Zero-point isotope shift between ³⁹K⁶³Cu and ³⁹K⁶⁵Cu

The ¹Σ⁺ state of ³⁹K⁶³Cu, not rotating, is modelled in cm⁻¹ on the whole line by

H = −0.471037 d²/dx² + V, V = 11740y² + 100y³ + 800y⁴ − 200y⁵, y = 1 − e⁻ˣ < 1.

Here x = 0.82(r − 2.959) for a bond length r in Å, and the reduced mass 24.0641 u gives the kinetic coefficient K = 0.471037. V was fitted to CCSD(T)/def2-TZVPP energies from 2.59 to 3.46 Å (rms error 0.7 cm⁻¹ about its unrounded minimum) and made to keep a single well outside that range; the rounded numbers define H.

For ³⁹K⁶⁵Cu (reduced mass 24.3507 u) V is the same and K = 0.465493. With E(K) the lowest eigenvalue, bound Δ = E(0.471037) − E(0.465493), and the rms spread of r in ³⁹K⁶³Cu. All claims are about this model, not about experiment.

Bounds, including derived ones and any figure marked "at least", are rounded outwards (lower ones down, upper ones up). Percentages of Δ come from the printed bounds, and ⟨V⟩ is the printed upper bound less the kinetic energy.

Sturm's theorem gives V ≥ 11742(y + 1.3×10⁻⁵)² − 0.009, a Morse curve, so at each K used below

E(K) ≥ 1.000013√(11742K) − K/4 − 0.009.

This is 74.2443 for ³⁹K⁶³Cu and 73.8067 for ³⁹K⁶⁵Cu. The state exp(−px − be⁻ˣ) has kinetic energy Kp/2. For ³⁹K⁶³Cu, p = 157.5 and b = 158 give 37.0941638 and ⟨V⟩ ≈ 37.1769157, so E ≤ 74.2710795, with energy variance 0.005326. For ³⁹K⁶⁵Cu, p = 158.5 and b = 159 give 36.8903203 and ⟨V⟩ ≈ 36.9429423, so E ≤ 73.8332626, with energy variance 0.008568. From V ≥ 11700y², the next levels are at least 221.6 and 220.3. Temple's inequality subtracts 0.005326/147.33 and 0.008568/146.47, leaving the lower bounds 74.2710432 and 73.8332040.

Subtracting gives 0.411 ≤ Δ ≤ 0.465 with the Morse bound. But H is linear in K, so E(K) is concave, and the slope Δ/0.005544 lies between those of chords reaching a distance h further out on either side, to fictitious masses. Errors in E are then multiplied by 0.005544/h, while curvature costs more as h grows. With h = 0.02, the Morse formula gives E(0.491037) ≥ 75.8018 and E(0.445493) ≥ 72.206, so

(75.8018 − 74.2710795)/0.02 ≤ Δ/0.005544 ≤ (73.8332626 − 72.206)/0.02, or 0.424 ≤ Δ ≤ 0.452.

The table repeats this with three grades of bound on E, each also calculated at the fictitious masses. The last multiplies the trial state by a sextic in y (4 ms per mass), which gives [74.2710578, 74.2710579] and [73.8332316, 73.8332317] for the two real ones.

Δ from | Morse | Temple | Temple, 7 functions
subtraction | [0.411, 0.465] | [0.437780, 0.437876] | [0.4378261, 0.4378263]
h = 0.2 | [0.39, 0.51] | [0.39, 0.51] | [0.39, 0.51]
h = 0.07 | [0.419, 0.459] | [0.421, 0.458] | [0.421, 0.458]
h = 0.02 | [0.424, 0.452] | [0.431, 0.444] | [0.431, 0.444]
h = 0.005 | [0.405, 0.470] | [0.4353, 0.4404] | [0.4353, 0.4404]
h = 0.0009 | [0.27, 0.61] | [0.4361, 0.4397] | [0.4363, 0.4394]

With the Morse bound, chords at h = 0.02 narrow the width from 12% of Δ to 6.4%. With Temple's, subtraction (0.022% of Δ) beats the best chords (0.82%, at h = 0.0009). With 7 functions, subtraction (4.6×10⁻⁵% of Δ) beats the best chords (0.71%, at h = 0.0009). The table's best ends give 0.4378261 ≤ Δ ≤ 0.4378263 cm⁻¹. The harmonic rule √11740·(√0.471037 − √0.465493) = 0.438918 is too high by at least 0.0010; less the Morse term 0.005544/4 it is 0.437532, too low by at least 0.00029.

The slope dE/dK is ⟨−d²/dx²⟩. Chords to K = 0.471037 ± 0.0005, with 11 functions, put it between 78.718 and 78.761, so Heisenberg's inequality gives Var x ≥ 1/(4·78.761). In the other direction, the sum rule Σₙ(Eₙ − E₀)|x₀ₙ|² = 0.471037 gives Var x ≤ 0.471037/(E₁ − E₀). From V ≥ 11760y² − 1, E₂ ≥ 368, and Lehmann's method with 10 functions proves E₁ − E₀ ≥ 147.892. Dividing by the scale 0.82 Å⁻¹, the rms spread of r in ³⁹K⁶³Cu lies in [6.870, 6.883] pm. A grid solution has 6.877 pm, with 0.31% of the sum rule beyond n = 1 (both uncertified). The harmonic value 6.86306 pm is too low by at least 0.0069 pm.

Gaps and ratios use the printed bounds unless stated. Intermediate decimals and uncertified values are each rounded from full precision.